Closed walks for free fermions on the infinite honeycomb bilayer

Each site has one fermion mode, and the number of particles is free. Letters name the sites of a cell, subscripts give the cell's coordinates, and H is the sum of h over all translations. Enclose the ground-state energy per cell, e₀, for
  (a) h = (−2a₀₀†b₀₀ − 2b₀₀†a₁₀ − 2b₀₀†a₀₁ − 2c₀₀†d₀₀ − 2d₀₀†c₁₀ − 2d₀₀†c₀₁ − a₀₀†c₀₀ − b₀₀†d₀₀ + h.c.)
  (b) h = (−a₀₀†b₀₀ − b₀₀†a₁₀ − b₀₀†a₀₁ − c₀₀†d₀₀ − d₀₀†c₁₀ − d₀₀†c₀₁ − a₀₀†c₀₀ − b₀₀†d₀₀ + h.c.)
  (c) h = (−a₀₀†b₀₀ − b₀₀†a₁₀ − b₀₀†a₀₁ − c₀₀†d₀₀ − d₀₀†c₁₀ − d₀₀†c₀₁ − a₀₀†c₀₀ − b₀₀†d₀₀ + h.c.) + a₀₀†a₀₀ + b₀₀†b₀₀ + c₀₀†c₀₀ + d₀₀†d₀₀
  (d) h = (−a₀₀†b₀₀ − b₀₀†a₁₀ − b₀₀†a₀₁ − c₀₀†d₀₀ − d₀₀†c₁₀ − d₀₀†c₀₁ − a₀₀†c₀₀ − b₀₀†d₀₀ + h.c.) − a₀₀†a₀₀ − b₀₀†b₀₀ − c₀₀†c₀₀ − d₀₀†d₀₀

Bounds, including intermediate ones, are rounded outwards (lower ones down, upper ones up). Percentages come from the rounded numbers as printed.

(a) Let T be the one-particle matrix, with traces per cell. Filling its negative levels gives e₀ = (tr T − S)/2, with S = tr |T|. S is bounded through the traces of powers of T, which are sums over closed walks. Here tr T = 0. Applied to each site's unit vector, T, T² and T³ give the nonzero amplitudes (with × marking repeats)
  site a (and b, c, d, in another order): {−2 ×3, −1}, {4 ×9, 13}, {−46 ×3, −37, −16 ×3, −12 ×6, −8 ×6}
Their squared norms add up to tr T² = 4·13 = 52, tr T⁴ = 4·313 = 1252 and tr T⁶ = 4·9733 = 38932. By Hölder's inequality, √((tr T²)³/tr T⁴) ≤ S ≤ √(n tr T²) for n sites. That is √(52³/1252) ≤ S ≤ √(4·52), or 10.5974 ≤ S ≤ 14.4223.

By the rows' sums of absolute values, every level has a size x between 0 and 7. Sum over the levels a polynomial that is nonnegative there, and whose only odd power is x:
  (x − 3)²(7 − x)(x + 13) = −x⁴ + 118x² − 600x + 819, so S ≤ (−1252 + 118·52 + 819·4)/600 = 68/5 = 13.6
  (x² − 8x + 13)²(x² + 16x + 77) = x⁶ − 89x⁴ + 3771x² − 13312x + 13013, so S ≤ (38932 − 89·1252 + 3771·52 + 13013·4)/13312 = 5489/416 ≤ 13.1948
Finally, e₀ = −S/2.

Hence −6.5974 ≤ e₀ ≤ −5.2987, a gap of 25% of the upper bound's depth below the spectrum's mean (at 0). A grid of wavevectors gives −6.330 (uncertified).

(b) Here tr T = 0. Applied to each site's unit vector, T, T² and T³ give the nonzero amplitudes
  site a (and b, c, d): {−1 ×4}, {1 ×6, 2 ×3, 4}, {−10, −8 ×3, −3 ×6, −2 ×3, −1 ×6}
So tr T² = 4·4 = 16, tr T⁴ = 4·34 = 136 and tr T⁶ = 4·364 = 1456. By Hölder's inequality, √(16³/136) ≤ S ≤ √(4·16), or 5.4879 ≤ S ≤ 8.

Now x ≤ 4:
  (2x − 3)²(4 − x)(x + 7) = −4x⁴ + 139x² − 363x + 252, so S ≤ (−4·136 + 139·16 + 252·4)/363 = 896/121 ≤ 7.4050
  (2x² − 9x + 8)²(4x² + 36x + 97) = 16x⁶ − 456x⁴ + 6033x² − 11664x + 6208, so S ≤ (16·1456 − 456·136 + 6033·16 + 6208·4)/11664 = 5165/729 ≤ 7.0851
  x(2x − 5)²(4 − x)(36x² + 324x + 845) = −144x⁶ + 4504x⁴ − 56325x² + 84500x, so S ≥ (144·1456 − 4504·136 + 56325·16)/84500 ≥ 5.8972
Finally, e₀ = −S/2.

Hence −3.5426 ≤ e₀ ≤ −2.9486, a gap of 20% of the upper bound's depth below the spectrum's mean (at 0). A grid of wavevectors gives −3.290.

(c) Here tr T = 4. Applied to each site's unit vector, T, T² and T³ give the nonzero amplitudes
  site a (and b, c, d): {−1 ×4, 1}, {−2 ×4, 1 ×6, 2 ×3, 5}, {−13, −11 ×3, −3 ×6, −2 ×3, −1 ×6, 3 ×6, 6 ×3, 13}
So tr T² = 4·5 = 20, tr T⁴ = 4·59 = 236 and tr T⁶ = 4·935 = 3740. By Hölder's inequality, √(20³/236) ≤ S ≤ √(4·20), or 5.8222 ≤ S ≤ 8.9443.

Now x ≤ 5:
  (x − 2)²(5 − x)(x + 9) = −x⁴ + 57x² − 196x + 180, so S ≤ (−236 + 57·20 + 180·4)/196 = 58/7 ≤ 8.2858
  (x² − 6x + 7)²(x² + 12x + 43) = x⁶ − 51x⁴ + 1191x² − 3024x + 2107, so S ≤ (3740 − 51·236 + 1191·20 + 2107·4)/3024 = 499/63 ≤ 7.9207
  x(x − 3)²(5 − x)(11x² + 121x + 384) = −11x⁶ + 518x⁴ − 9531x² + 17280x, so S ≥ (11·3740 − 518·236 + 9531·20)/17280 = 6.3375
Finally, e₀ = (4 − S)/2.

Hence −1.9604 ≤ e₀ ≤ −1.1687, a gap of 25% of the upper bound's depth below the spectrum's mean (at 2). A grid of wavevectors gives −1.721.

(d) Here tr T = −4. Applied to each site's unit vector, T, T² and T³ give the nonzero amplitudes
  site a (and b, c, d): {−1 ×5}, {1 ×6, 2 ×7, 5}, {−13 ×2, −11 ×3, −6 ×3, −3 ×12, −2 ×3, −1 ×6}
So tr T² = 4·5 = 20, tr T⁴ = 4·59 = 236 and tr T⁶ = 4·935 = 3740. By Hölder's inequality, √(20³/236) ≤ S ≤ √(4·20), or 5.8222 ≤ S ≤ 8.9443.

Now x ≤ 5:
  (x − 2)²(5 − x)(x + 9) = −x⁴ + 57x² − 196x + 180, so S ≤ (−236 + 57·20 + 180·4)/196 = 58/7 ≤ 8.2858
  (x² − 6x + 7)²(x² + 12x + 43) = x⁶ − 51x⁴ + 1191x² − 3024x + 2107, so S ≤ (3740 − 51·236 + 1191·20 + 2107·4)/3024 = 499/63 ≤ 7.9207
  x(x − 3)²(5 − x)(11x² + 121x + 384) = −11x⁶ + 518x⁴ − 9531x² + 17280x, so S ≥ (11·3740 − 518·236 + 9531·20)/17280 = 6.3375
Finally, e₀ = (−4 − S)/2.

Hence −5.9604 ≤ e₀ ≤ −5.1687, a gap of 25% of the upper bound's depth below the spectrum's mean (at −2). A grid of wavevectors gives −5.721.